Weighted Anderson clusters for the spin-(1, ½) Heisenberg comb on a J₁–J₂ backbone

Each cell n ∈ ℤ has spins aₙ and bₙ of lengths 1 and ½ (ħ = 1), and

H = Σₙ [aₙ·aₙ₊₁ + 2 aₙ·bₙ + aₙ·aₙ₊₂].

Bound the ground-state energy per cell, e, by sharing each coupling among its copies in a finite cluster, equally and then optimally.

Gaps come from the printed, rounded bounds.

If the translates of K add up to H, then e is at least K's lowest level. All bounds are verified and rounded outwards. On the consecutive sites a₁, b₁, a₂, b₂, a₃ (written a₁…a₃), equal shares give

K = (1/2) (a₁·a₂ + a₂·a₃) + a₁·b₁ + a₂·b₂ + a₁·a₃.

For total spin 0, with a₁ + b₁ and a₁ + b₁ + a₂ of lengths (½, ½), (3/2, ½), (½, 3/2) or (3/2, 3/2), the matrix is [[−14/9, 5√2/18, 11√2/18, √10/9], [5√2/18, −23/18, −1/9, 7√5/18], [11√2/18, −1/9, −31/9, √5/18], [√10/9, 7√5/18, √5/18, −31/18]]. The sectors of K begin at −3.8072 for total spin 0 (4 multiplets), −3.482 for 1 (9), −1.992 for 2 (8), 0.037 for 3 (4) and 3 for 4 (1). The lowest is a root of 8λ⁴ + 64λ³ + 166λ² + 155λ + 35. So e ≥ −3.808.

The lowest multiplet has ⟨a₁·a₂⟩ = 0.46 and ⟨a₂·a₃⟩ = −1.27; ⟨a₁·b₁⟩ = −0.979 and ⟨a₂·b₂⟩ = −0.993. To first order, moving part of a positive coupling to a copy with a higher mean raises the level. Optimizing and rounding gives

K = 0.65 a₁·a₂ + 0.35 a₂·a₃ + 1.75 a₁·b₁ + 0.25 a₂·b₂ + a₁·a₃.

For total spin 0, with a₁ + b₁ and a₁ + b₁ + a₂ of lengths (½, ½), (3/2, ½), (½, 3/2) or (3/2, 3/2), the matrix is [[−23/9, 41√2/180, 37√2/90, √10/9], [41√2/180, −203/180, −1/9, 17√5/90], [37√2/90, −1/9, −1159/360, √5/180], [√10/9, 17√5/90, √5/180, −79/72]]. The sectors of K begin at −3.5911 for total spin 0, −3.578 for 1, −3.210 for 2, −0.786 for 3 and 3 for 4. So e ≥ −3.592. This cluster's −3.586 in the table below uses the shares before rounding.

Matrix-product states of bond dimension χ give e ≤ −2.681 (χ = 2), −2.872 (χ = 4), −2.966 (χ = 8), −3.011 (χ = 16), −3.032 (χ = 32) and −3.035 (χ = 48). For 8 of the 12 clusters tried, picked by their results, the table has the lower bound with equal shares, that level's total spin, and the bound with optimized shares. A gap is the distance to −3.035 as a fraction of |e| ≈ 3.035.

cluster | spins | states | equal shares | total spin | gap | optimized | gap | time
a₁…a₃ | 5 | 108 | −3.808 | 0 | 25% | −3.586 | 18% | 0.02 s
a₁…b₃ | 6 | 216 | −3.558 | ½ | 17% | −3.515 | 16% | 0.02 s
a₁…a₄ | 7 | 648 | −3.623 | ½ | 19% | −3.481 | 15% | 0.05 s
a₁…b₄ | 8 | 1296 | −3.586 | 0 | 18% | −3.481 | 15% | 0.08 s
b₁…b₅ | 9 | 2592 | −3.586 | ½ | 18% | −3.481 | 15% | 0.1 s
a₁…a₅ | 9 | 3888 | −3.333 | 1 | 9.8% | −3.200 | 5.4% | 0.2 s
a₁…b₅ | 10 | 7776 | −3.322 | ½ | 9.5% | −3.181 | 4.8% | 0.3 s
b₁…b₆ | 11 | 15552 | −3.322 | degenerate | 9.5% | −3.181 | 4.8% | 1 s

So −3.181 ≤ e ≤ −3.035. The lower bound comes from the row a₁…b₅, by a separate certificate that is not printed. The cluster b₁…b₅, which cuts a₁·a₂, a₁·b₁, a₀·a₂, a₁·a₃ on the left and a₅·a₆, a₄·a₆, a₅·a₇ on the right, leaves an optimized gap of 0.446, which is 2.7 times the 0.165 of a₁…a₅, which cuts a₀·a₁, a₋₁·a₁, a₀·a₂ on the left and a₅·a₆, a₅·b₅, a₄·a₆, a₅·a₇ on the right. On a₁…b₄ optimizing gains 0.105. With the rest kept equal, reweighting aₙ·aₙ₊₁ and aₙ·aₙ₊₂ alone recovers 97% of the unrounded gain; aₙ·bₙ alone, 14% (separate gains need not add up).

On a₁…b₅, the rounded shares below, listed from left to right, prove e ≥ −3.182. This cluster's −3.181 in the table above uses the shares before rounding. At the optimum, some state of the lowest level gives all copies of a term one mean. The means are uncertified.

term | copies' means at equal shares | new shares | common mean at the optimum | trial state
aₙ·aₙ₊₁ | −0.46, −0.09, −0.09, −0.46 | 0.2, 0.3, 0.3, 0.2 | −0.337 | −0.280
aₙ·bₙ | −0.95, −0.94, −0.83, −0.94, −0.95 | 0.34, 0.04, 1.24, 0.04, 0.34 | −0.924 | −0.937
aₙ·aₙ₊₂ | −1.13, −1.37, −1.13 | 0.49, 0.02, 0.49 | −0.997 | −0.883

Periodic rings have the uncertified energies per cell −2.6343 for 5 cells (above [−3.181, −3.035]) and −3.0293 for 6 (above).

With coupling J on aₙ·aₙ₊₁ and aₙ·aₙ₊₂, the cluster a₁…a₃ has these rounded best shares. The upper bounds use χ ≤ 16.

J | equal-share bound | shares of aₙ·aₙ₊₁ | aₙ·bₙ | e ≥ | e ≤
0.25 | −2.447 | 0.17, 0.08 | 1.52, 0.48 | −2.372 | −2.227
0.5 | −2.897 | 0.34, 0.16 | 1.6, 0.4 | −2.766 | −2.475
1.5 | −4.732 | 0.95, 0.55 | 1.85, 0.15 | −4.462 | −3.589
2 | −5.667 | 1.25, 0.75 | 2, 0 | −5.358 | −4.201